Ground-state conditions on ⟨Z⟩ for the spin-1/2 XYZ model in a field on the square-octagon lattice, J = (1, 1), η = 0.8, Δ = 0.4, h = 2.5

Spins 1/2 with Pauli matrices X, Y, Z sit on the infinite square-octagon lattice (4.8²). Its 2D cell has four sites (A1 to A4), and A4(0,−1) is A4 shifted by (0,−1) cells. Each cell's six bonds form two symmetry classes:
class 1, J₁ = 1: A1–A2, A1–A3, A2–A4, A3–A4 (making squares)
class 2, J₂ = 1: A1–A4(0,−1), A2–A3(1,0) (making dimers)
H = Σ J (XᵢXⱼ + η YᵢYⱼ + Δ ZᵢZⱼ) − h Σ Zᵢ counts each bond once, with η = 0.8, Δ = 0.4 and h = 2.5. Bound m, the mean of ⟨Z⟩ over the sites, from both sides, for every periodic state that has the least energy per site, e.

Bounds and ranges are rounded outwards (lower ends down, upper ends up), and a tiny safety margin can shift even round values. Widths and percentages come from the printed numbers.

Let x₁, x₂ be the means of ⟨XX⟩ over each class, y₁, y₂ those of ⟨YY⟩ over each class, z₁, z₂ those of ⟨ZZ⟩ over each class and m that of ⟨Z⟩ over the sites. Then e = x₁ + 0.5 x₂ + 0.8 y₁ + 0.4 y₂ + 0.4 z₁ + 0.2 z₂ − 2.5 m. A ground state is stationary, ⟨[H, O]⟩ = 0 for any local O. It is also stable, ⟨P†[H, P]⟩ ≥ 0, as no local operator P can lower its energy (Bratteli–Kishimoto–Robinson). Both conditions are linear in the state, so they survive averaging over symmetries.

Call A1 site 0 and its neighbours A2, A3, A4(0,−1) sites 1 to 3. Then
  [H, X₀]/2i = −2.5 Y₀ + 0.4 Y₀Z₁ + 0.4 Y₀Z₂ + 0.4 Y₀Z₃ − 0.8 Z₀Y₁ − 0.8 Z₀Y₂ − 0.8 Z₀Y₃
  [H, Y₀]/2i = 2.5 X₀ − 0.4 X₀Z₁ − 0.4 X₀Z₂ − 0.4 X₀Z₃ + Z₀X₁ + Z₀X₂ + Z₀X₃
For P = aX₀ + ibY₀, stability reads a²(2.5 m − 0.8 z₁ − 0.4 z₂ − 1.6 y₁ − 0.8 y₂) + 2ab(−2.5 + 1.2 m) + b²(2.5 m − 0.8 z₁ − 0.4 z₂ − 2x₁ − x₂) ≥ 0 for all real a and b. In particular a = ±b gives 7.4 m − 1.6 z₁ − 0.8 z₂ − 1.6 y₁ − 0.8 y₂ − 2x₁ − x₂ − 5 ≥ 0 and 2.6 m − 1.6 z₁ − 0.8 z₂ − 1.6 y₁ − 0.8 y₂ − 2x₁ − x₂ + 5 ≥ 0.
Stationarity of Y₀X₁, with equivalent strings merged and A4 as site 4 and A3(1,0) as site 5, is
  0.2 m + 2.5 x₁ − 2.5 y₁ − 0.4 ⟨X₀X₁Z₂⟩ − 0.4 ⟨X₀X₁Z₃⟩ + 0.4 ⟨Y₀Y₁Z₄⟩ + 0.4 ⟨Y₀Y₁Z₅⟩ − 0.8 ⟨Y₀Z₁Y₄⟩ − 0.8 ⟨Y₀Z₁Y₅⟩ + ⟨Z₀X₁X₂⟩ + ⟨Z₀X₁X₃⟩ = 0.

Any state bounds e from above. These repeat a unit along the given cell vectors, perhaps with commuting or disjoint gates on top, so that interval arithmetic can evaluate them on the infinite lattice.
optimized unit | repeated by | e ≤
eight unentangled spins | (1,1) (1,−1) | −2.2440
eight spins with 12 commuting gates exp(−iθSᶻSᶻ), one a bond, in local axes | (1,1) (1,−1) | −2.3277
one 16-site cluster | (2,0) (0,2) | −2.3323
one 16-site cluster joined by three 4-site gates | (2,0) (0,2) | −2.3516

The matrix ⟨P†Q⟩ over any list of operators is positive semidefinite in every state. A ground state averaged over symmetries keeps its energy, so entries can be equated under translations and 8 point operations, and many vanish or coincide by spin symmetries and time reversal. Optimizing over the remaining entries, or moments, is a semidefinite program, whose dual certificate is verified in interval arithmetic. The list is centred on A1, with 1 included, and reach is the sum of an operator's sites' distances from the centre, in bonds. This positivity uses X, Y, Z to reach 4 (84); H's own bond strings to reach 3 (27); other Pauli strings on bonds to reach 3 (54); products of spins two steps apart to reach 2 (72). Stability uses X, Y, Z to reach 3 (51); bond strings to reach 1 (27). The equations come from those short products O of two listed operators whose commutator needs no new moment. Each row minimizes and maximizes m, and also e where no trial energy is assumed.
row | constraints | moments | equations | m | width, of the possible 2 | e | seconds for m
1 | positivity, and e at most the unentangled state's | 1076 | 0 | 0.232 to 0.746 | 26% | ≥ −2.3824 | 2
2 | positivity, and e at most the best trial state's | 1076 | 0 | 0.362 to 0.606 | 12% | ≥ −2.3824 | 2
3 | positivity and stationarity, with no trial state | 1076 | 65 | −0.998 to 0.986 | 99% | −2.3817 to 3.1058 | 1
4 | row 3, and stability for P on one site | 1076 | 65 | 0.164 to 0.986 | 41% | −2.3817 to −1.8999 | 2
5 | row 3, and stability for sums of one-site operators | 1132 | 74 | 0.230 to 0.850 | 31% | −2.3817 to −1.9029 | 2
6 | row 5, with bond strings in those sums | 1462 | 122 | 0.295 to 0.822 | 26% | −2.3817 to −1.9179 | 4
7 | row 6 without stationarity | 1462 | 0 | 0.271 to 0.822 | 28% | −2.3824 to −1.9166 | 3
8 | row 6, and e at most the best trial state's | 1462 | 122 | 0.387 to 0.592 | 10% | ≥ −2.3817 | 3
9 | row 8 with longer lists | 3260 | 214 | 0.417 to 0.565 | 7.4% | ≥ −2.3717 | 40

Row 9 takes X, Y, Z to reach 5 (123); H's own bond strings to reach 5 (54); three-spin products to reach 2 (81) for positivity and X, Y, Z to reach 4 (84) for stability. The trial energy alone (row 2) leaves a window of 0.244, stability and stationarity alone (row 6) leave 0.527, and together (row 8) they leave 0.205. With no wavefunction at all, the conditions prove e ≤ −1.9179, which is weaker than even the unentangled state.

The rows' certificates aren't printed. Row 9 gives the best lower bound on e, and a trial state the best upper one. So −2.3717 ≤ e ≤ −2.3516, which is 0.1076 to 0.1277 below the unentangled state's −2.2440. Diagonalizing 16 sites with periods (2,0) (0,2) gives an uncertified −2.3639.
The result is 0.417 ≤ m ≤ 0.565, from row 9. The unentangled state has 0.595, which is ruled out, and the best trial state has 0.494. Row 8 also bounds other symmetry-averaged means:
mean | proved range
x₁ | −0.672 to −0.442
x₂ | −0.671 to −0.396
y₁ | −0.441 to −0.161
XX on A1–A4 (2 steps apart) | 0.370 to 0.678
XX on A1–A2(−1,0) (2 steps apart) | 0.304 to 0.667
XX on A1–A1(1,0) (3 steps apart) | −0.683 to −0.215

At other fields, row 6 needs no trial state to give:
h | m | e | width of e's range, relative to its lower end
1 | −0.100 to 0.490 | −1.9055 to −0.8421 | 56%
1.5 | −0.003 to 0.602 | −2.0128 to −1.0992 | 45%
2 | 0.130 to 0.719 | −2.1698 to −1.4740 | 32%
3 | 0.464 to 0.906 | −2.6535 to −2.4059 | 9.3%
3.5 | 0.638 to 0.988 | −2.9886 to −2.9057 | 2.8%
4.5 | 0.997 to 0.998 | −3.9053 to −3.9050 | 0.0077%